Raising a lower bound with batches of operators: 8 electrons in 7 orbitals of acrylamide with its H6–C1–C2–C3 dihedral at 65°

Acrylamide (C₃H₅NO, SMILES C=CC(N)=O, with its heavy atoms numbered from the left), turned about its C1–C2 bond so that the dihedral H6–C1–C2–C3 is 65° (from 0°). Bond lengths in Å: C1–C2 1.32; C2–C3 1.49; C2–H8 1.08. We keep 8 electrons in 7 localized RHF/6-31G orbitals, and freeze the other 30. Filled in the mean field: 1 = σ(C2–C3), 2 = σ(C2–H8), 3 = p(N), 4 = π(C1–C2). Empty: 5 = π*(C1–C2), 6 = σ*(C2–H8), 7 = σ*(C2–C3).

Let a_p and b_p remove an up and a down electron from orbital p, and E_pq = a_p†a_q + b_p†b_q. Then H = Σ h_pq E_pq + ½ Σ (pq|rs) (E_pq E_rs − δ_qr E_ps) is defined by these rounded integrals, with h_pq = h_qp and (pq|rs) = (qp|rs) = (rs|pq). Any others are set to zero. That can drop small repulsion integrals, apart from their mean field, which we add to h. With that and the rounding, this H is only a model of the active space. Energies are in millihartree.
h11 = −3653, h22 = −3351, h33 = −2461, h44 = −2732, h55 = −2400, h66 = −2455, h77 = −2639, h12 = −135, h13 = 11, h14 = −60, h15 = 16, h16 = −45, h17 = −179, h23 = −9, h24 = 50, h25 = −19, h26 = −341, h27 = −80, h34 = −80, h35 = −9, h45 = 484, h56 = 98, h57 = −99, h67 = −4
(11|11) = 710, (11|22) = 404, (11|33) = 292, (11|44) = 396, (11|55) = 378, (11|66) = 410, (11|77) = 648, (22|22) = 685, (22|33) = 214, (22|44) = 384, (22|55) = 379, (22|66) = 644, (22|77) = 413, (33|33) = 599, (33|44) = 194, (33|55) = 182, (33|66) = 208, (33|77) = 293, (44|44) = 435, (44|55) = 451, (44|66) = 382, (44|77) = 393, (55|55) = 502, (55|66) = 380, (55|77) = 381, (66|66) = 653, (66|77) = 421, (77|77) = 640
(12|12) = 16, (14|14) = 27, (15|15) = 20, (16|16) = 18, (17|17) = 155, (24|24) = 22, (25|25) = 22, (26|26) = 160, (27|27) = 20, (45|45) = 131, (46|46) = 14, (47|47) = 15, (56|56) = 16, (57|57) = 16, (67|67) = 21
(11|12) = 14, (11|15) = −16, (11|17) = −12, (11|26) = 97, (11|27) = 33, (11|34) = 14, (11|45) = −109, (22|12) = 20, (22|16) = 28, (22|17) = 91, (22|25) = 19, (22|45) = −110, (33|17) = −46, (33|26) = 11, (33|27) = 13, (33|34) = 11, (33|35) = 29, (33|45) = −33, (44|17) = 64, (44|26) = 77, (44|35) = −10, (44|45) = −23, (44|67) = −15, (55|17) = 76, (55|26) = 81, (55|34) = −14, (55|35) = −15, (55|45) = 19, (55|67) = −16, (66|12) = 13, (66|16) = 21, (66|17) = 97, (66|25) = 16, (66|45) = −107, (77|15) = −12, (77|26) = 103, (77|27) = 25, (77|34) = 12, (77|45) = −105
(12|16) = 14, (12|17) = 12, (12|26) = 11, (12|27) = 14, (12|45) = −13, (12|67) = 13, (14|15) = −21, (14|24) = 11, (14|25) = −12, (14|47) = 13, (14|57) = −16, (15|24) = −11, (15|25) = 11, (15|47) = −13, (15|57) = 16, (16|27) = 12, (16|67) = 17, (17|26) = 39, (17|34) = −11, (17|45) = −35, (24|25) = −21, (24|46) = 14, (24|56) = −15, (25|46) = −14, (25|56) = 16, (26|45) = −36, (26|67) = −11, (27|45) = −10, (27|67) = 17, (35|45) = −10, (46|56) = −14, (47|57) = −14

E₀ is the lowest energy of this finite-basis H for 8 electrons with total spin 0. ⟨H⟩ is linear in the moments γ_pq = ⟨E_pq⟩ and Γ(pq|rs) = ⟨E_pq E_rs⟩ − δ_qr γ_ps, the spin-free one- and two-electron reduced density matrices (RDMs). As H is real, we can take the state to be real, with γ_pq = γ_qp and Γ(pq|rs) = Γ(rs|pq) = Γ(qp|sr). Minimizing ⟨H⟩ over all values of the moments that meet a chosen set of necessary conditions is a semidefinite program, and gives a lower bound (the variational 2-RDM method, or bootstrap).

Our operators are the excitations E_pq, the triplet excitations M_pq = √6 b_p†a_q, the singlet pairs S_pq = b_q a_p + b_p a_q, the triplet pairs T_pq = √6 a_q a_p, the hole pairs S† and T†, and c_p = √2 a_p and c†. The square roots only clear fractions. Averaging a state over all directions of its spin leaves γ and Γ unchanged, so we always do so, for trial states too. Then γ and Γ determine the averages of our operators' products, through ⟨a_p†a_q⟩ = γ_pq/2, ⟨a_p†b_r†b_s a_q⟩ = [2Γ(pq|rs) + Γ(ps|rq)]/6 and ⟨a_p†a_r†a_s a_q⟩ = [Γ(pq|rs) − Γ(ps|rq)]/6, and the same with a and b exchanged.

The N-representability conditions that we impose are:
- Sum rules, two for the number of electrons and one for the total spin: Σ γ_pp = 8, Σ_r Γ(pq|rr) = 7γ_pq and Σ_r Γ(pr|rq) = −2γ_pq.
- The square O†O has ⟨O†O⟩ ≥ 0 for every real combination O of the operators in a chosen basis, so that their moment matrix ⟨A†B⟩ is positive semidefinite. It has a block for each type of operator, and the constant 1 counts as type E. Complete blocks give the P (S, T), Q (S†, T†) and G (E, M) conditions.

For a cubic operator O, the three-body terms cancel in the anticommutator {O†, O} = O†O + OO†, which we take as its square. So ⟨{O†, O}⟩ ≥ 0 is one more condition on the same moments (Erdahl). Cubic operators in the basis get blocks of their own, with entries ⟨{A†, B}⟩. The blocks Ec and Ma hold the products E_pq c_r (spin 1/2) and M_pq a_r (spin 3/2), and if complete they give the T2 condition. Sc and Ta hold S_pq c_r (spin 1/2) and T_pq a_r (spin 3/2), and give T1. Not all are independent, as S_pq c_r + S_qr c_p + S_rp c_q = 0.

This H is small enough to diagonalize, so we do that first. To make a trial state, we take the main kets of the exact lowest state, and optimize and round their amplitudes. This trial state, which we don't normalize, gives an upper bound. In its kets, pq creates the singlet pair a_p†b_q† + a_q†b_p†, and pp creates a_p†b_p†.
ψ = 1000|11 22 33 44⟩ − 235|11 22 33 55⟩ − 90|11 33 44 66⟩ − 77|22 33 44 77⟩ − 31|11 22 34 55⟩ + 28|11 22 33 56⟩ − 28|11 22 33 57⟩ − 26|11 24 33 56⟩ + 25|11 22 33 45⟩ + 24|11 24 33 55⟩ − 23|14 22 33 55⟩ + 22|11 33 55 66⟩ − 22|14 22 33 57⟩ + 19|22 33 55 77⟩ − 17|17 26 33 44⟩ − 13|11 33 44 55⟩ − 10|16 27 33 44⟩ − 10|22 33 44 55⟩ − 9|11 22 33 66⟩ − 9|11 22 33 77⟩ + 8|11 33 44 56⟩ − 8|11 33 44 77⟩ + 7|11 25 33 44⟩ + 7|33 44 66 77⟩ − 6|11 22 35 44⟩ + 6|11 24 33 66⟩ − 6|12 33 44 77⟩ − 6|15 22 33 44⟩ − 6|22 33 44 57⟩ − 6|22 33 44 66⟩ − 5|11 25 33 47⟩ − 5|12 33 44 66⟩ + 5|14 22 33 56⟩ − 5|14 22 33 77⟩ + 5|17 26 33 55⟩ + 4|11 22 33 67⟩ + 4|11 22 34 56⟩ − 4|11 22 34 57⟩ − 3|11 22 44 55⟩ − 3|11 23 44 55⟩ − 3|11 24 33 67⟩ + 3|11 33 57 66⟩ + 3|11 34 55 66⟩ + 3|12 33 44 56⟩ − 3|12 33 44 57⟩ + 3|13 22 44 55⟩ + 2|11 26 33 45⟩ − 2|11 33 45 66⟩ + 2|11 33 55 77⟩ + 2|14 22 33 67⟩ + 2|14 33 55 66⟩ + 2|14 33 57 66⟩ + 2|16 27 33 55⟩ + 2|17 22 33 45⟩ + 2|17 22 33 55⟩ − 2|22 33 45 77⟩ − 2|22 33 56 77⟩ + 2|22 34 55 77⟩ − 2|24 33 55 77⟩ + 2|24 33 56 77⟩ − 2|33 55 66 77⟩ − |11 25 36 44⟩ + |11 26 34 55⟩ − |15 22 37 44⟩
Its energy is U ≈ −14625.189, and its correlation energy, counted from its first ket, is 66. The orbitals hold 1.98, 1.98, 2.00, 1.88, 0.12, 0.02 and 0.02 electrons. By the gap we mean U minus the lower bound, and by a gain or loss a rise or fall of the lower bound. We also use E₀ to judge our progress and decide when to stop.

We start with every linear and quadratic operator in the basis. The bound is then −14630.35.

For a large molecule, one solve for each operator is too slow, so here we add batches of up to 8. A candidate is an operator or small group that would give its block a negative eigenvalue at the minimizer, and its square is that of the lowest eigenvector. In each round we shortlist up to 80 candidates, by cheap estimates that use ψ. Choices are made before rounding, and ties or very near ties are broken arbitrarily. Gains, losses and computed bounds follow from the rounded gaps, so a very small gain or loss shows as zero. Moments, matrix entries, weights and other diagnostics are each rounded from unrounded values, so they can disagree in the last digits, or show as zero when small. Numbers are computed in floating point unless they are called proved. Proved bounds are rounded outwards, and the windows between them come from the printed numbers, as do percentages. By the minimizer we mean the optimal moments, taken near their analytic centre if they aren't unique.

If a square averages to −v at the minimizer, forcing it up to zero should raise the bound by about kv²/2, where k is its stiffness. A new operator often gains more than that, since it allows other squares too. One extra solve gives the stiffness of every square: 1/k = gᵀ(∇²Φ)⁻¹g, where g is the gradient of that average with respect to the independent moments, and Φ = −μ Σ log det is the interior-point solver's barrier, summed over the blocks and scalar inequalities, at the central path's point with μ = gap/200.

Candidates can overlap, if they push the minimizer the same way. With C_ij = g_iᵀ(∇²Φ)⁻¹g_j, the overlap of two is C_ij/√(C_ii C_jj), and a batch's joint estimate is the maximum of w·v − wᵀCw/2 over weights w ≥ 0. We fill batches in several ways: by violation per operator, by estimate per operator, by whatever adds most to the joint estimate per operator, and by estimate within each of the two most promising blocks, if that gives a full batch that is new. To offset the factors √6, we divide the violations in blocks Ma and Ta by 1.5 before comparing them. We then solve again for each batch and keep the best. The gains of single candidates and pairs are shown only for comparison, and the pairs are mostly those with the lowest and highest overlaps.

The dual solution is a certificate: it writes ⟨H⟩ as the bound plus nonnegative terms, such as weighted squares. A term's slack is its value in ψ, so the slacks add up to the gap and show where the bound, or ψ, falls short. In a tight certificate, an operator's square can therefore have a large weight only if the operator nearly annihilates ψ. A certificate's split into squares isn't unique, so squares that we quote in different places can come from different splits.

Round 1. The gap is 5.16.
Slack in each block or other part of the certificate, leaving out any that rounds to zero: E 2.9, M 1.3, S 0.4, S† 0.4, T 0.1, T† 0.1.
The off-diagonal moments that lower the minimizer's energy most, relative to ψ, are Γ(26|26) = −0.195 (−0.178 in ψ; coefficient 160 in ⟨H⟩, counting every term with this moment), Γ(17|17) = −0.169 (−0.152 in ψ; coefficient 155 in ⟨H⟩) and Γ(11|45) = 0.079 (0.069 in ψ; coefficient −218 in ⟨H⟩).
The candidates in any of the batches:
add | lowest eigenvector of the enlarged matrix | eigenvalue −v | eigenvector's square in ψ | k | kv²/2 | gain
M54a6, M62a5, M62a6 | M62a6 + 0.2 M54a6 + 0.1 M62a5 | −0.0071 | 0.0035 | 9500 | 0.24 | 0.25
S22c6, S24c5, S24c6, S44c6 | 0.7 S24c6 + 0.6 S24c5 + 0.4 S22c6 − 0.2 S44c6 | −0.0056 | 0.0065 | 4600 | 0.07 | 0.09
S25c6, S47c6, S56c2, S66c4 | 0.8 S25c6 − 0.6 S56c2 + 0.2 S66c4 + 0.2 S47c6 | −0.0076 | 0.012 | 1800 | 0.05 | 0.08
T12a6, T12a7, T14a7 | 0.6 T12a7 + 0.6 T12a6 + 0.5 T14a7 | −0.0032 | 0.0019 | 5500 | 0.03 | 0.04
T25a6 | T25a6 | −0.00034 | 0.0012 | 4300 | <0.01 | 0.00
Some pairs of them:
one | other | overlap | gain from both
M54a6, M62a5, M62a6 | S25c6, S47c6, S56c2, S66c4 | 0.29 | 0.29
S22c6, S24c5, S24c6, S44c6 | T25a6 | −0.40 | 0.11
S25c6, S47c6, S56c2, S66c4 | T25a6 | 0.48 | 0.08
T12a6, T12a7, T14a7 | T25a6 | 0.26 | 0.04
The batches:
filled by | candidates | sum of estimates | joint estimate | gain
most violated | S25c6, S47c6, S56c2, S66c4; M54a6, M62a5, M62a6; T25a6 | 0.29 | 0.25 | 0.29
highest estimates | M54a6, M62a5, M62a6; S22c6, S24c5, S24c6, S44c6; T25a6 | 0.31 | 0.33 | 0.35
best joint estimate | M54a6, M62a5, M62a6; T12a6, T12a7, T14a7; T25a6 | 0.27 | 0.28 | 0.31
We keep M54a6, M62a5, M62a6, S22c6, S24c5, S24c6, S44c6 and T25a6.

Round 2. The gap is 4.81.
The candidates in any of the batches:
add | eigenvector | −v | in ψ | k | kv²/2 | gain
M11a2 | 0.9 M62a6 + 0.3 M11a2 + 0.2 M54a6 + 0.1 M62a5 | −0.00070 | 0.0033 | 23000 | 0.01 | 0.02
M25a6 | M62a6 + 0.1 M54a6 + 0.1 M62a5 + 0.018 M25a6 | −0.0016 | 0.0021 | 63000 | 0.08 | 0.11
M45a6 | 0.9 M62a6 + 0.3 M54a6 + 0.09 M62a5 − 0.05 M45a6 | −0.0022 | 0.0024 | 46000 | 0.11 | 0.15
M54a5, M54a7, M71a7 | 0.8 M71a7 + 0.6 M54a5 + 0.2 M54a7 + 0.09 M62a5 + … | −0.0039 | 0.0040 | 11000 | 0.08 | 0.14
M71a6 | M62a6 + 0.1 M54a6 + 0.1 M62a5 − 0.06 M71a6 | −0.00035 | 0.0027 | 86000 | 0.01 | 0.02
M72a7 | M62a6 + 0.2 M72a7 + 0.2 M54a6 + 0.09 M62a5 | −0.00084 | 0.0030 | 33000 | 0.01 | 0.03
S12c6 | 0.7 S24c5 + 0.5 S12c6 + 0.5 S24c6 − 0.2 S44c6 + … | −0.0025 | 0.0070 | 7200 | 0.02 | 0.04
S16c2 | 0.6 S24c5 + 0.6 S24c6 − 0.5 S16c2 + 0.2 S22c6 + … | −0.0016 | 0.0063 | 7700 | 0.01 | 0.02
S22c5 | 0.9 S24c6 − 0.4 S22c6 − 0.2 S22c5 + 0.07 S24c5 + … | −0.0045 | 0.0022 | 8600 | 0.09 | 0.11
S23c5 | 0.7 S24c5 + 0.6 S24c6 + 0.3 S22c6 − 0.08 S23c5 + … | −0.0011 | 0.0059 | 19000 | 0.01 | 0.03
S47c5, S55c1, S57c1, S57c4 | 0.7 S57c1 + 0.6 S57c4 − 0.3 S47c5 − 0.2 S55c1 + … | −0.0047 | 0.0059 | 4400 | 0.05 | 0.08
S55c1, S57c1, S57c4 | 0.7 S57c1 + 0.7 S57c4 − 0.2 S55c1 − 0.08 S24c5 + … | −0.0037 | 0.0050 | 5400 | 0.04 | 0.06
S66c5 | 0.8 S24c6 + 0.5 S24c5 + 0.4 S22c6 + 0.03 S66c5 + … | −0.0045 | 0.0024 | 17000 | 0.17 | 0.16
T45a6 | T25a6 − 0.3 T45a6 | −0.00063 | 0.0014 | 14000 | <0.01 | 0.01
Some pairs of them:
one | other | overlap | gain from both
M54a5, M54a7, M71a7 | S16c2 | 0.01 | 0.16
S12c6 | S16c2 | 0.66 | 0.04
S23c5 | S66c5 | 0.70 | 0.19
S55c1, S57c1, S57c4 | T45a6 | −0.17 | 0.08
The batches:
filled by | candidates | sum of estimates | joint estimate | gain
most violated | S22c5; S66c5; S12c6; S16c2; M45a6; S55c1, S57c1, S57c4 | 0.44 | 0.32 | 0.46
highest estimates | S66c5; M45a6; S22c5; M25a6; M54a5, M54a7, M71a7; S12c6 | 0.55 | 0.40 | 0.56
best joint estimate | S66c5; M45a6; M54a5, M54a7, M71a7; S22c5; T45a6; M72a7 | 0.46 | 0.43 | 0.58
block Sc only | S66c5; S22c5; S12c6; S47c5, S55c1, S57c1, S57c4; S23c5 | 0.34 | 0.26 | 0.41
block Ma only | M45a6; M25a6; M54a5, M54a7, M71a7; M72a7; M11a2; M71a6 | 0.30 | 0.22 | 0.52
We keep M45a6, M54a5, M54a7, M71a7, M72a7, S22c5, S66c5 and T45a6.

Round 3. The gap is 4.23.
Terms with most slack, taking at most one from each block: the square of E77 + 0.97 E11 − 0.77 E12 − 1.26 + … with weight 37 has 0.5; the square of M11 + 0.72 M77 − 0.67 M17 − 0.19 M31 + … with weight 27 has 0.28; the square of M71a7 + 0.67 M54a5 + 0.25 M62a6 + 0.2 M54a7 + … with weight 39 has 0.22.
The candidates in any of the batches:
add | eigenvector | −v | in ψ | k | kv²/2 | gain
M11a2 | 0.7 M71a7 + 0.5 M54a5 + 0.3 M62a6 + 0.3 M11a2 + … | −0.0010 | 0.0035 | 50000 | 0.03 | 0.06
M15a7 | 0.7 M71a7 + 0.7 M54a5 + 0.2 M54a7 − 0.018 M15a7 + … | −0.0015 | 0.0026 | 32000 | 0.04 | 0.08
M25a6 | 0.7 M62a6 − 0.5 M71a7 − 0.4 M54a5 + 0.016 M25a6 + … | −0.0010 | 0.0019 | 55000 | 0.03 | 0.05
M41a2, M51a7, M61a6 | 0.8 M51a7 + 0.4 M71a7 + 0.4 M61a6 − 0.1 M62a6 + … | −0.0055 | 0.0035 | 5000 | 0.08 | 0.17
M52a6 | 0.7 M52a6 + 0.7 M62a6 + 0.3 M54a6 + 0.1 M62a5 + … | −0.0035 | 0.0021 | 6100 | 0.04 | 0.07
M71a5 | 0.9 M71a7 − 0.4 M54a5 − 0.2 M71a5 + 0.1 M72a7 + … | −0.0026 | 0.0033 | 21000 | 0.07 | 0.10
S12c6 | 0.6 S12c6 + 0.5 S22c6 + 0.5 S24c5 − 0.3 S24c6 + … | −0.0019 | 0.0070 | 5700 | 0.01 | 0.01
S55c6 | 0.9 S24c6 − 0.3 S22c6 + 0.1 S44c6 + 0.05 S55c6 + … | −0.0019 | 0.0021 | 11000 | 0.02 | 0.04
S77c6 | S22c6 + 0.2 S24c5 + 0.1 S22c5 + 0.015 S77c6 + … | −0.0017 | 0.0022 | 16000 | 0.02 | 0.04
T12a6, T12a7, T14a5, T24a6 | 0.7 T12a6 + 0.6 T24a6 + 0.4 T12a7 − 0.2 T14a5 + … | −0.0044 | 0.0015 | 5200 | 0.05 | 0.07
T15a7 | 0.8 T15a7 + 0.6 T25a6 + 0.09 T45a6 | −0.00047 | 0.00047 | 21000 | <0.01 | 0.00
T15a7, T26a7, T45a7, T46a7 | 0.5 T26a7 − 0.5 T25a6 + 0.5 T45a6 − 0.4 T15a7 + … | −0.0072 | 0.00092 | 5600 | 0.15 | 0.23
T26a7, T46a7 | 0.7 T25a6 − 0.5 T26a7 − 0.5 T45a6 + 0.2 T46a7 | −0.0047 | 0.0018 | 5100 | 0.06 | 0.10
T45a7 | 0.7 T45a6 − 0.6 T45a7 − 0.5 T25a6 | −0.0029 | 0.0019 | 4200 | 0.02 | 0.02
Some pairs of them:
one | other | overlap | gain from both
M11a2 | T26a7, T46a7 | −0.04 | 0.16
M15a7 | M25a6 | 0.54 | 0.15
T12a6, T12a7, T14a5, T24a6 | T15a7, T26a7, T45a7, T46a7 | 0.49 | 0.25
T15a7 | T45a7 | −0.20 | 0.07
The batches:
filled by | candidates | sum of estimates | joint estimate | gain
most violated | M52a6; T45a7; S12c6; S55c6; M71a5; S77c6; T26a7, T46a7 | 0.24 | 0.16 | 0.28
highest estimates | M71a5; M52a6; T15a7, T26a7, T45a7, T46a7; M15a7; M25a6 | 0.33 | 0.25 | 0.52
best joint estimate | M71a5; M52a6; M15a7; M41a2, M51a7, M61a6; S77c6; T15a7 | 0.25 | 0.26 | 0.55
block Ma only | M71a5; M52a6; M15a7; M25a6; M11a2; M41a2, M51a7, M61a6 | 0.29 | 0.23 | 0.80
block Ta only | T15a7, T26a7, T45a7, T46a7; T12a6, T12a7, T14a5, T24a6 | 0.20 | 0.15 | 0.25
We keep M11a2, M15a7, M25a6, M41a2, M51a7, M52a6, M61a6 and M71a5.

Round 4. The gap is 3.43.
Off the diagonal, the energy is lowered most by Γ(11|45) = 0.082 (0.069 in ψ; coefficient −218 in ⟨H⟩), Γ(22|45) = 0.082 (0.070 in ψ; coefficient −220 in ⟨H⟩), Γ(17|17) = −0.163 (−0.152 in ψ; coefficient 155 in ⟨H⟩) and Γ(26|26) = −0.186 (−0.178 in ψ; coefficient 160 in ⟨H⟩).
The candidates in any of the batches:
add | eigenvector | −v | in ψ | k | kv²/2 | gain
M11a4 | 0.7 M11a4 + 0.5 M11a2 − 0.5 M51a7 + 0.2 M71a7 + … | −0.0020 | 0.0044 | 7500 | 0.02 | 0.03
M15a6 | 0.8 M52a6 − 0.6 M54a5 − 0.1 M62a6 − 0.02 M15a6 + … | −0.0020 | 0.0033 | 14000 | 0.03 | 0.06
M21a2 | 0.6 M51a7 + 0.6 M21a2 + 0.3 M11a2 + 0.2 M61a6 + … | −0.0035 | 0.0043 | 7600 | 0.05 | 0.07
M22a4 | 0.8 M22a4 − 0.4 M11a2 + 0.3 M51a7 − 0.2 M52a6 + … | −0.0035 | 0.0043 | 9200 | 0.06 | 0.11
M25a7 | 0.9 M51a7 − 0.4 M54a5 + 0.1 M61a6 − 0.019 M25a7 + … | −0.0019 | 0.0036 | 19000 | 0.03 | 0.06
M44a5 | 0.9 M54a5 − 0.2 M44a5 + 0.2 M61a6 − 0.1 M72a7 + … | −0.0018 | 0.0028 | 16000 | 0.03 | 0.06
M45a7 | 0.6 M54a5 + 0.6 M51a7 − 0.4 M71a7 + 0.07 M45a7 + … | −0.0033 | 0.0033 | 13000 | 0.07 | 0.12
M51a5 | 0.7 M51a7 − 0.5 M51a5 + 0.4 M54a5 + 0.2 M54a7 + … | −0.0047 | 0.0030 | 8000 | 0.09 | 0.17
M65a6 | 0.7 M62a6 − 0.5 M54a5 + 0.5 M65a6 + 0.2 M54a6 + … | −0.0014 | 0.0017 | 7500 | 0.01 | 0.02
M71a6 | 0.7 M62a6 − 0.5 M71a7 − 0.3 M11a2 − 0.2 M71a6 + … | −0.0015 | 0.0027 | 28000 | 0.03 | 0.06
M74a5 | 0.5 M54a5 + 0.5 M52a6 − 0.4 M62a6 + 0.2 M74a5 + … | −0.00062 | 0.0019 | 30000 | 0.01 | 0.02
S11c6 | S22c6 + 0.1 S22c5 + 0.1 S24c5 − 0.1 S11c6 + … | −0.0013 | 0.0015 | 14000 | 0.01 | 0.02
S27c6 | 0.8 S22c6 − 0.5 S27c6 + 0.2 S24c5 + 0.2 S24c6 + … | −0.0020 | 0.0031 | 4400 | 0.01 | 0.01
S67c2 | 0.9 S22c6 + 0.4 S67c2 + 0.3 S24c5 − 0.1 S44c6 + … | −0.0014 | 0.0032 | 9900 | 0.01 | 0.02
Some pairs of them:
one | other | overlap | gain from both
M11a4 | M22a4 | 0.47 | 0.11
M11a4 | M71a6 | −0.03 | 0.10
M21a2 | M74a5 | −0.18 | 0.12
S27c6 | S67c2 | 0.61 | 0.02
The batches:
filled by | candidates | sum of estimates | joint estimate | gain
most violated | M51a5; M22a4; M21a2; M45a7; S27c6; S67c2; M15a6; M11a4 | 0.34 | 0.23 | 0.46
highest estimates | M51a5; M45a7; M22a4; M21a2; M25a7; M71a6; M15a6; M44a5 | 0.39 | 0.25 | 0.61
best joint estimate | M51a5; M22a4; M45a7; M71a6; M74a5; M21a2; S11c6; M65a6 | 0.33 | 0.28 | 0.58
We keep M15a6, M21a2, M22a4, M25a7, M44a5, M45a7, M51a5 and M71a6.

Round 5. The gap is 2.824.
Terms with most slack: the square of E22 + E66 − 0.88 E11 − 0.82 E77 + … with weight 52 has 0.5; the square of M51a7 − 0.79 M71a7 − 0.54 M11a2 − 0.43 M54a5 + … with weight 36 has 0.19.
The candidates in any of the batches:
add | eigenvector | −v | in ψ | k | kv²/2 | gain
M12a4 | 0.9 M22a4 + 0.3 M21a2 + 0.2 M12a4 − 0.2 M62a6 + … | −0.0024 | 0.0044 | 8300 | 0.024 | 0.049
M35a6 | 0.7 M54a5 + 0.5 M52a6 + 0.4 M62a6 + 0.015 M35a6 + … | −0.0010 | 0.0016 | 44000 | 0.022 | 0.053
M35a7 | 0.7 M54a5 − 0.5 M71a7 + 0.3 M51a7 − 0.014 M35a7 + … | −0.00089 | 0.0019 | 44000 | 0.017 | 0.035
M42a4 | 0.7 M22a4 − 0.4 M62a6 − 0.3 M42a4 + 0.2 M11a2 + … | −0.0016 | 0.0025 | 19000 | 0.024 | 0.053
M52a5 | 0.5 M52a5 + 0.5 M22a4 + 0.4 M72a7 − 0.4 M62a6 + … | −0.0025 | 0.0026 | 8600 | 0.027 | 0.056
M62a7 | 0.6 M71a7 + 0.4 M11a2 − 0.4 M52a6 − 0.2 M62a7 + … | −0.0013 | 0.0026 | 27000 | 0.023 | 0.042
M64a6 | 0.7 M64a6 − 0.5 M22a4 − 0.3 M61a6 − 0.3 M54a5 + … | −0.0020 | 0.0021 | 8000 | 0.016 | 0.062
M65a6 | 0.6 M54a5 − 0.5 M65a6 − 0.4 M62a6 + 0.4 M52a6 + … | −0.0020 | 0.0018 | 4000 | 0.008 | 0.018
M72a5 | 0.6 M22a4 + 0.6 M52a6 + 0.3 M72a7 − 0.1 M72a5 + … | −0.0023 | 0.0030 | 11000 | 0.029 | 0.061
M74a5 | 0.7 M54a5 + 0.4 M74a5 − 0.3 M62a6 + 0.2 M52a6 + … | −0.0026 | 0.0024 | 9800 | 0.033 | 0.089
S11c6 | S22c6 + 0.1 S22c5 − 0.1 S11c6 + 0.1 S24c5 + … | −0.0015 | 0.0016 | 16000 | 0.018 | 0.015
S15c6 | 0.9 S24c6 + 0.3 S24c5 + 0.3 S22c6 − 0.2 S15c6 + … | −0.0010 | 0.0025 | 15000 | 0.008 | 0.016
S26c5 | 0.8 S22c6 + 0.4 S24c6 − 0.4 S26c5 + 0.3 S24c5 + … | −0.0014 | 0.0027 | 9300 | 0.009 | 0.011
S56c4, S66c2, S67c1 | 0.7 S66c2 + 0.4 S22c6 − 0.4 S56c4 + 0.3 S67c1 + … | −0.0022 | 0.0019 | 18000 | 0.044 | 0.060
S56c4, S66c2, S67c1, S67c2 | 0.6 S66c2 + 0.5 S22c6 + 0.4 S67c1 + 0.3 S67c2 + … | −0.0030 | 0.0025 | 14000 | 0.063 | 0.087
S77c6 | S22c6 + 0.1 S22c5 + 0.1 S24c5 + 0.013 S77c6 + … | −0.0012 | 0.0018 | 16000 | 0.012 | 0.011
Some pairs of them:
one | other | overlap | gain from both
M42a4 | M52a5 | 0.71 | 0.066
M52a5 | M65a6 | −0.16 | 0.074
S11c6 | S77c6 | 0.81 | 0.019
The batches:
filled by | candidates | sum of estimates | joint estimate | gain
most violated | M74a5; M52a5; M12a4; M72a5; S11c6; S26c5; M65a6; M64a6 | 0.164 | 0.12 | 0.325
highest estimates | M74a5; M52a5; M72a5; M12a4; M42a4; M35a6; M62a7; M35a7 | 0.199 | 0.12 | 0.337
best joint estimate | M74a5; M35a6; M12a4; S11c6; M72a5; S56c4, S66c2, S67c1 | 0.170 | 0.16 | 0.322
block Sc only | S11c6; S56c4, S66c2, S67c1, S67c2; S77c6; S26c5; S15c6 | 0.110 | 0.084 | 0.143
We keep M12a4, M35a6, M35a7, M42a4, M52a5, M62a7, M72a5 and M74a5.

Round 6. The gap is 2.487.
Off the diagonal, the energy is lowered most by Γ(11|45) = 0.078 (0.069 in ψ; coefficient −218 in ⟨H⟩), Γ(22|45) = 0.077 (0.070 in ψ; coefficient −220 in ⟨H⟩) and γ17 = 0.0032 (0.0004 in ψ; coefficient −358 in ⟨H⟩).
The candidates in any of the batches:
add | eigenvector | −v | in ψ | k | kv²/2 | gain
M11a5 | 0.5 M51a7 + 0.5 M71a7 + 0.4 M54a5 − 0.4 M11a5 + … | −0.0019 | 0.0021 | 9100 | 0.016 | 0.038
M41a5 | 0.6 M51a5 + 0.4 M61a6 − 0.4 M51a7 − 0.07 M41a5 + … | −0.0010 | 0.0015 | 25000 | 0.013 | 0.026
M42a5 | 0.7 M52a5 + 0.3 M72a7 − 0.3 M54a5 − 0.1 M42a5 + … | −0.0023 | 0.0027 | 11000 | 0.029 | 0.039
M42a6 | 0.6 M42a6 + 0.5 M52a5 + 0.4 M52a6 + 0.3 M72a7 + … | −0.0027 | 0.0021 | 5300 | 0.019 | 0.023
M46a7 | 0.5 M62a6 − 0.4 M51a7 + 0.4 M71a7 + 0.017 M46a7 + … | −0.0011 | 0.0016 | 40000 | 0.024 | 0.055
M51a4 | 0.5 M51a5 − 0.5 M51a7 + 0.4 M61a6 − 0.018 M51a4 + … | −0.00092 | 0.0012 | 33000 | 0.014 | 0.030
M52a4 | 0.6 M52a5 − 0.4 M54a5 + 0.3 M72a7 − 0.03 M52a4 + … | −0.0019 | 0.0024 | 12000 | 0.022 | 0.036
M61a7 | 0.5 M51a7 − 0.5 M61a7 + 0.4 M62a6 + 0.3 M71a7 + … | −0.0013 | 0.0023 | 12000 | 0.010 | 0.036
M64a6 | 0.7 M22a4 − 0.5 M64a6 − 0.2 M71a7 − 0.2 M62a6 + … | −0.00095 | 0.0018 | 37000 | 0.017 | 0.046
M65a6 | 0.6 M65a6 − 0.5 M54a5 + 0.4 M62a6 − 0.3 M52a6 + … | −0.0028 | 0.0017 | 3100 | 0.012 | 0.020
M74a7 | 0.7 M22a4 + 0.6 M74a7 + 0.2 M21a2 − 0.1 M71a7 + … | −0.0015 | 0.0023 | 15000 | 0.017 | 0.038
M75a7 | 0.7 M51a7 − 0.5 M75a7 + 0.4 M71a7 − 0.2 M51a5 + … | −0.0020 | 0.0022 | 5700 | 0.011 | 0.027
S11c6 | S22c6 + 0.1 S22c5 − 0.1 S11c6 + 0.09 S24c5 + … | −0.0018 | 0.0014 | 16000 | 0.026 | 0.026
S26c5 | 0.8 S22c6 − 0.4 S26c5 + 0.3 S24c6 + 0.3 S24c5 + … | −0.0017 | 0.0026 | 8500 | 0.012 | 0.017
S77c6 | S22c6 + 0.1 S22c5 + 0.1 S24c5 + 0.014 S77c6 + … | −0.0014 | 0.0016 | 17000 | 0.017 | 0.018
Some pairs of them:
one | other | overlap | gain from both
M11a5 | M51a4 | 0.11 | 0.063
M41a5 | M51a4 | 0.82 | 0.041
M41a5 | M64a6 | −0.27 | 0.081
M42a5 | M52a4 | 0.82 | 0.050
The batches:
filled by | candidates | sum of estimates | joint estimate | gain
most violated | M65a6; S11c6; M42a6; S26c5; M42a5; S77c6; M75a7; M11a5 | 0.142 | 0.081 | 0.153
highest estimates | M42a5; S11c6; M46a7; M52a4; M42a6; S77c6; M64a6; M74a7 | 0.171 | 0.11 | 0.228
best joint estimate | M42a5; S11c6; M46a7; M11a5; M74a7; M64a6; M41a5; M61a7 | 0.152 | 0.13 | 0.289
block Ma only | M42a5; M46a7; M52a4; M42a6; M64a6; M74a7; M11a5; M51a4 | 0.158 | 0.10 | 0.250
We keep M11a5, M41a5, M42a5, M46a7, M61a7, M64a6, M74a7 and S11c6.

Round 7. The gap is 2.198.
Slack by part: E 0.94, M 0.16, S 0.15, S† 0.21, T† 0.05, Ma 0.62, Sc 0.07.
The candidates in any of the batches:
add | eigenvector | −v | in ψ | k | kv²/2 | gain
M11a7 | 0.6 M11a7 + 0.3 M71a7 − 0.3 M51a5 + 0.3 M11a2 + … | −0.0020 | 0.0027 | 13000 | 0.026 | 0.054
M11a7, M12a7, M21a6, M22a6 | 0.6 M11a7 − 0.4 M22a6 + 0.3 M54a5 + 0.2 M11a2 + … | −0.0034 | 0.0027 | 19000 | 0.11 | 0.216
M22a5 | 0.5 M62a6 − 0.4 M52a5 + 0.4 M22a5 + 0.3 M51a5 + … | −0.0016 | 0.0020 | 8700 | 0.011 | 0.029
M24a6 | 0.6 M54a5 − 0.6 M62a6 − 0.3 M44a5 − 0.05 M24a6 + … | −0.00056 | 0.0013 | 57000 | 0.009 | 0.022
M41a7 | 0.7 M41a7 + 0.4 M11a5 − 0.3 M61a6 − 0.3 M51a5 + … | −0.0014 | 0.0021 | 4900 | 0.005 | 0.007
M64a5 | 0.6 M54a5 − 0.4 M64a5 − 0.4 M62a6 + 0.3 M61a7 + … | −0.0015 | 0.0015 | 19000 | 0.021 | 0.061
M65a6 | 0.5 M65a6 + 0.5 M62a6 − 0.4 M52a5 − 0.4 M52a6 + … | −0.0016 | 0.0020 | 4700 | 0.006 | 0.013
M72a6 | 0.6 M52a6 + 0.5 M72a6 − 0.3 M71a7 − 0.3 M62a6 + … | −0.0016 | 0.0020 | 8700 | 0.011 | 0.044
S12c7 | 0.8 S22c6 − 0.5 S12c7 + 0.3 S24c5 − 0.2 S11c6 + … | −0.00090 | 0.0017 | 38000 | 0.015 | 0.025
S26c5 | 0.9 S22c6 − 0.3 S26c5 + 0.1 S22c5 + 0.1 S24c5 + … | −0.0013 | 0.0016 | 13000 | 0.011 | 0.020
S27c1 | 0.9 S22c6 + 0.3 S27c1 + 0.2 S24c6 + 0.2 S24c5 + … | −0.00071 | 0.0015 | 55000 | 0.014 | 0.023
S27c6 | 0.8 S22c6 − 0.4 S27c6 + 0.3 S24c6 + 0.2 S24c5 + … | −0.0016 | 0.0023 | 5100 | 0.007 | 0.012
T16a7, T26a7, T45a7 | 0.7 T16a7 + 0.5 T26a7 + 0.3 T45a6 − 0.3 T45a7 + … | −0.0029 | 0.0013 | 7200 | 0.030 | 0.029
Some pairs of them:
one | other | overlap | gain from both
M22a5 | M65a6 | 0.66 | 0.033
M22a5 | S26c5 | 0.65 | 0.035
M72a6 | T16a7, T26a7, T45a7 | −0.09 | 0.086
S12c7 | S27c1 | 0.41 | 0.041
The batches:
filled by | candidates | sum of estimates | joint estimate | gain
most violated | S27c6; M11a7; S26c5; M22a5; M72a6; M65a6; M64a5; M41a7 | 0.098 | 0.064 | 0.201
highest estimates | M11a7, M12a7, M21a6, M22a6; M64a5; S12c7; S27c1; M22a5 | 0.171 | 0.14 | 0.314
best joint estimate | M11a7, M12a7, M21a6, M22a6; S12c7; T16a7, T26a7, T45a7 | 0.155 | 0.16 | 0.256
block Ma only | M11a7, M12a7, M21a6, M22a6; M64a5; M22a5; M72a6; M24a6 | 0.162 | 0.14 | 0.351
We keep M11a7, M12a7, M21a6, M22a5, M22a6, M24a6, M64a5 and M72a6.

Round 8. The gap is 1.847.
Terms with most slack: the square of E22 + 0.98 E66 − 0.91 E11 − 0.85 E77 + … with weight 63 has 0.30; the square of M54a5 + 0.88 M71a7 + 0.86 M11a7 − 0.66 M22a6 + … with weight 31 has 0.21.
The candidates in any of the batches:
add | eigenvector | −v | in ψ | k | kv²/2 | gain
M14a7 | 0.8 M11a7 + 0.3 M51a7 − 0.2 M11a5 + 0.1 M14a7 + … | −0.00078 | 0.0021 | 33000 | 0.010 | 0.018
M41a7 | 0.6 M41a7 − 0.4 M71a7 − 0.3 M51a7 − 0.3 M11a7 + … | −0.0016 | 0.0017 | 10000 | 0.013 | 0.020
M42a6 | 0.6 M42a6 + 0.4 M72a7 + 0.4 M62a6 + 0.3 M52a6 + … | −0.0019 | 0.0018 | 5300 | 0.010 | 0.023
M52a4 | 0.6 M22a6 + 0.3 M62a6 + 0.3 M52a5 − 0.05 M52a4 + … | −0.0014 | 0.0018 | 20000 | 0.020 | 0.041
M52a7 | 0.5 M71a7 + 0.4 M54a5 − 0.3 M51a7 + 0.1 M52a7 + … | −0.00037 | 0.0013 | 59000 | 0.004 | 0.012
M55a6, M76a7 | 0.6 M55a6 − 0.5 M76a7 + 0.3 M51a7 + 0.3 M54a5 + … | −0.0028 | 0.00090 | 4900 | 0.019 | 0.041
M61a2 | 0.6 M22a6 + 0.4 M62a6 − 0.4 M11a7 − 0.016 M61a2 + … | −0.00050 | 0.0020 | 100000 | 0.013 | 0.031
M62a4 | 0.7 M22a6 + 0.5 M62a6 − 0.3 M11a7 − 0.016 M62a4 + … | −0.00061 | 0.0014 | 67000 | 0.012 | 0.026
M63a5 | 0.7 M64a5 − 0.4 M61a7 + 0.2 M11a7 − 0.1 M63a5 + … | −0.0013 | 0.0025 | 11000 | 0.009 | 0.034
M71a2 | 0.7 M11a7 + 0.3 M11a2 + 0.2 M71a7 + 0.017 M71a2 + … | −0.00076 | 0.0025 | 68000 | 0.020 | 0.037
S27c1 | 0.9 S22c6 + 0.3 S24c6 + 0.2 S27c1 + 0.2 S24c5 + … | −0.00041 | 0.0011 | 76000 | 0.006 | 0.012
T16a7, T26a7 | 0.8 T16a7 + 0.6 T26a7 + 0.2 T45a6 − 0.2 T25a6 | −0.0023 | 0.0024 | 7400 | 0.020 | 0.023
Some pairs of them:
one | other | overlap | gain from both
M14a7 | M71a2 | 0.32 | 0.054
M41a7 | M71a2 | 0.15 | 0.059
M42a6 | M55a6, M76a7 | 0.32 | 0.058
M52a7 | T16a7, T26a7 | −0.16 | 0.046
The batches:
filled by | candidates | sum of estimates | joint estimate | gain
most violated | M42a6; M41a7; M55a6, M76a7; M52a4; M63a5; T16a7, T26a7 | 0.091 | 0.059 | 0.125
highest estimates | M71a2; M52a4; M41a7; M61a2; M62a4; M14a7; T16a7, T26a7 | 0.108 | 0.068 | 0.183
best joint estimate | M71a2; M52a4; M41a7; S27c1; T16a7, T26a7; M52a7; M42a6 | 0.093 | 0.080 | 0.170
block Ma only | M71a2; M52a4; M41a7; M61a2; M62a4; M14a7; M55a6, M76a7 | 0.107 | 0.070 | 0.208
We keep M14a7, M41a7, M52a4, M55a6, M61a2, M62a4, M71a2 and M76a7.

With 64 operators added, the bound is −14626.828 and the gap is 1.639. We stop here to keep the program small.

To judge what completing one block would gain, we can add up kv²/2 over the negative eigenvectors that it would have at the last minimizer:
block | lowest eigenvalue | Σ kv²/2 | gain
Ma | −0.0047 | 0.41 | 0.596
Sc | −0.0061 | 0.79 | 0.887
Ta | −0.0021 | 0.028 | 0.033
Completing every cubic block would leave a gap of 0.254.

The sum-of-squares certificate for the conditions that we chose, rounded to rational numbers and verified in exact arithmetic, proves E₀ ≥ −14626.829. These are some of its main squares:
weight | operator | slack
73 | M51a7 + 0.63 M52a6 − 0.19 M22a4 + 0.16 M62a6 + … | 0.11
58 | S22c6 + 0.12 S22c5 − 0.1 S11c6 − 0.06 S44c6 + … | 0.04
54 | M22a6 − 0.79 M11a7 + 0.5 M62a6 − 0.35 M76a7 + … | 0.14
41 | M71a7 + 0.44 M11a2 + 0.37 M11a7 + 0.37 M54a7 + … | 0.11
33 | M54a5 − 0.33 M44a5 − 0.32 M64a6 − 0.3 M74a7 + … | 0.06
18 | M72a7 + 0.98 M52a5 + 0.47 M62a6 + 0.26 M61a6 + … | 0.03
Since M51a7 takes an electron from the nearly empty σ*(C2–C3), and its adjoint puts an electron into the nearly full σ(C2–C3), both nearly annihilate ψ, and its square averages to only 0.0058 there.
Since S22c6 takes an electron from the nearly empty σ*(C2–H8), and its adjoint puts an electron into the nearly full σ(C2–H8), both nearly annihilate ψ, and its square averages to only 0.010 there.

With the trial state, we have proved −14626.829 ≤ E₀ ≤ −14625.188, a window of 1.641, or 2.5% of ψ's correlation energy. Our earlier diagonalization gave E₀ ≈ −14625.399, so the lower bound is off by 1.430 and the upper by 0.211.